Order of two Bloch levels at M in a tetragonal lattice with space group P4₂/nbc

A particle in the infinite continuum has H = −∇² + V, with

V = 0.4 C₁ + 0.6 C₂
C₁ = cos 2x cos z − cos 2y cos z
C₂ = sin 2x cos y sin z + cos x sin 2y sin z

The coordinates are the phases bᵢ·r of the cell's reciprocal basis, so ∇² = ∂x² + ∂y² + 0.75∂z², with energies in units of ħ²b₁²/2m. Reciprocal vectors G = (h, j, l) have integer entries, and |G|² = h² + j² + 0.75l².

At Bloch vector k = (1/2, 1/2, 0), sector A is even under (x, y, z) → (y, x, −z + π), and odd under (−y, −x, z + π) and (x + π, y + π, −z). Sector B is even under (−y, −x, z + π), and odd under (−x + π, y, −z). Bound their lowest levels, E_A and E_B, and Δ = E_B − E_A.

Bounds are rounded outwards (lower ones down, upper ones up), and each term in a sum's upper bound is rounded up. Percentages and bounds on Δ come from the printed numbers.

Term by term V ≥ −(0.4×2 + 0.6×2) = −2, and subdividing the cell proves V ≥ v = −0.924.

Sector A has symmetrized waves of kinetic energy 0.5, 1.25, 2.5, …, of which seven are needed.

function | kinetic energy t | mean square
f₁ = sin(x/2 + y/2) | 0.5 | 1/2
f₂ = cos(3x/2 + y/2) sin z + cos(x/2 + 3y/2) sin z | 3.25 | 1/2
f₃ = sin(3x/2 − y/2) cos z + sin(x/2 − 3y/2) cos z | 3.25 | 1/2
f₄ = cos(3x/2 − 3y/2) sin z | 5.25 | 1/4
f₅ = sin(5x/2 + y/2) cos z − sin(x/2 + 5y/2) cos z | 7.25 | 1/2
f₆ = cos(5x/2 − y/2) sin z + cos(x/2 − 5y/2) sin z | 7.25 | 1/2
f₇ = cos(5x/2 + 3y/2) sin z + cos(3x/2 + 5y/2) sin z | 9.25 | 1/2

C₁f₁ = −(1/2) f₃ + (1/2) f₅
C₂f₁ = (1/4) f₂ + (1/2) f₄ − (1/4) f₆ − (1/4) f₇
Vf₁ = 0.15 f₂ − 0.2 f₃ + 0.3 f₄ + 0.2 f₅ − 0.15 f₆ − 0.15 f₇

So f₁ has energy θ = 0.5, and squared couplings (after normalization) w₂ = 0.15² = 0.0225, w₃ = 0.2² = 0.04, w₄ = 0.3²/2 = 0.045, w₅ = 0.2² = 0.04, w₆ = 0.15² = 0.0225 and w₇ = 0.15² = 0.0225. W = V − v is nonnegative with mean 0.924 in f₁, so Cauchy–Schwarz gives W ≥ |Wf₁⟩⟨Wf₁|/⟨f₁, Wf₁⟩ (Aronszajn). This rank-one term lifts the lowest level of −∇² + v from −0.424 to at least E, for any E between that and the next level, 0.326, at which Σ w/(t + v − E) ≤ 0.924²/(E + 0.424) − 0.924. At E = 0.32 the left side is 0.0625/2.006 + 0.045/4.006 + 0.0625/6.006 + 0.0225/8.006 ≤ 0.032 + 0.012 + 0.011 + 0.003 = 0.058 and the right is at least 0.223, so E_A ≥ 0.32. V averages 0 in f₃, so f₁ + u f₃ has energy (0.5 − 0.4 u + 3.25 u²)/(1 + u²), and u = 0.072 gives E_A ≤ 0.49.

Sector B starts at t = 0.5, 2.5, 3.25, …, of which six are needed.

function | t | mean square
g₁ = cos(x/2 + y/2) − sin(x/2 − y/2) | 0.5 | 1
g₂ = [sin(3x/2 + y/2) − cos(3x/2 − y/2) + sin(x/2 + 3y/2) + cos(x/2 − 3y/2)] sin z | 3.25 | 1
g₃ = [sin(3x/2 + y/2) + cos(3x/2 − y/2) + sin(x/2 + 3y/2) − cos(x/2 − 3y/2)] cos z | 3.25 | 1
g₄ = [cos(5x/2 + y/2) − sin(5x/2 − y/2) − cos(x/2 + 5y/2) + sin(x/2 − 5y/2)] cos z | 7.25 | 1
g₅ = [cos(5x/2 + y/2) + sin(5x/2 − y/2) − cos(x/2 + 5y/2) − sin(x/2 − 5y/2)] sin z | 7.25 | 1
g₆ = [sin(5x/2 + 3y/2) + cos(5x/2 − 3y/2) + sin(3x/2 + 5y/2) − cos(3x/2 − 5y/2)] sin z | 9.25 | 1

C₁g₁ = (1/2) g₃ + (1/2) g₄
C₂g₁ = (1/4) g₂ + (1/4) g₅ + (1/4) g₆
Vg₁ = 0.15 g₂ + 0.2 g₃ + 0.2 g₄ + 0.15 g₅ + 0.15 g₆

Here θ = 0.5, and w₂ = 0.15² = 0.0225, w₃ = 0.2² = 0.04, w₄ = 0.2² = 0.04, w₅ = 0.15² = 0.0225 and w₆ = 0.15² = 0.0225. Now W has mean 0.924, and E = 0.455 lies between −0.424 and 1.576. The sum is 0.0625/1.871 + 0.0625/5.871 + 0.0225/7.871 ≤ 0.0335 + 0.0107 + 0.0029 = 0.0471, against 0.924²/0.879 − 0.924 ≥ 0.0473, so E_B ≥ 0.455. V averages 0 in g₃, so g₁ + u g₃ has energy (0.5 + 0.4 u + 3.25 u²)/(1 + u²), and u = −0.072 gives E_B ≤ 0.486.

So far −0.035 ≤ Δ ≤ 0.166, which leaves the order open. Now let P project on a sector's n functions of least kinetic energy, listed above or not. Ritz's upper bound ignores the rest. Schur's lower bound keeps the couplings to them, but lowers V to −0.924 among them. Aronszajn's lowers W = V + 0.924 ≥ 0 to WP(PWP)⁻¹PW, and also bounds the second level, which Temple's inequality needs.

sector | n | Ritz (upper) | Schur | Aronszajn | Temple | (upper − best lower)/splitting | time
A | 1 | 0.50 | 0.32 | 0.32 | no bound | 1961% | 4 ms
A | 3 | 0.500 | 0.441 | 0.445 | 0.220 | 599% | 4 ms
A | 7 | 0.478 | 0.452 | 0.453 | 0.296 | 272% | 5 ms
A | 16 | 0.4589 | 0.4559 | 0.4559 | 0.4270 | 33% | 6 ms
A | 36 | 0.456283 | 0.456223 | 0.456223 | 0.455027 | 0.65% | 8 ms
A | 81 | 0.4562276 | 0.4562265 | 0.4562265 | 0.4561910 | 0.012% | 16 ms
A | 179 | 0.45622654 | 0.45622653 | 0.45622653 | 0.45622652 | 0.00011% | 51 ms
B | 1 | 0.500 | 0.453 | 0.455 | 0.362 | 490% | 4 ms
B | 4 | 0.478 | 0.463 | 0.463 | 0.433 | 163% | 4 ms
B | 9 | 0.478 | 0.463 | 0.463 | 0.433 | 163% | 3 ms
B | 21 | 0.465491 | 0.465399 | 0.465400 | 0.464908 | 0.99% | 5 ms
B | 49 | 0.4654107 | 0.4654054 | 0.4654055 | 0.4653524 | 0.057% | 9 ms
B | 108 | 0.46540569 | 0.46540567 | 0.46540567 | 0.46540550 | 0.00022% | 24 ms

Hence 0.00917913 ≤ Δ ≤ 0.00917916, and A is lower. Among all the levels at this k (uncertified), E_A is shared by bands 1 and 2 and E_B is shared by bands 3 and 4.

First-order perturbation theory gives Δ = 0, missing the splitting. Second order gives 0.5 − 0.0625/2.75 − 0.045/4.75 − 0.0625/6.75 − 0.0225/8.75 ≈ 0.455968 for A, which is provably too low, by about 2.8% of |Δ|. For B it gives 0.5 − 0.0625/2.75 − 0.0625/6.75 − 0.0225/8.75 ≈ 0.465442, which is provably too high, by about 0.40% of |Δ|.

Against E_B ≈ 0.46541, at n = 9 the Ritz value, 0.47730, is 0.01189 too high and the Schur bound, 0.46367, is 0.00174 too low. The omitted part of the state has mean kinetic energy 7.6 and mean potential −0.03 (uncertified), where the bound assumes −0.924. Giving every omitted function the least of their kinetic energies, 6.5, makes the Schur bound 0.46047, which multiplies its error by 2.8. Using the floor −2 instead makes the Schur bound 0.46081, which multiplies its error by 2.6.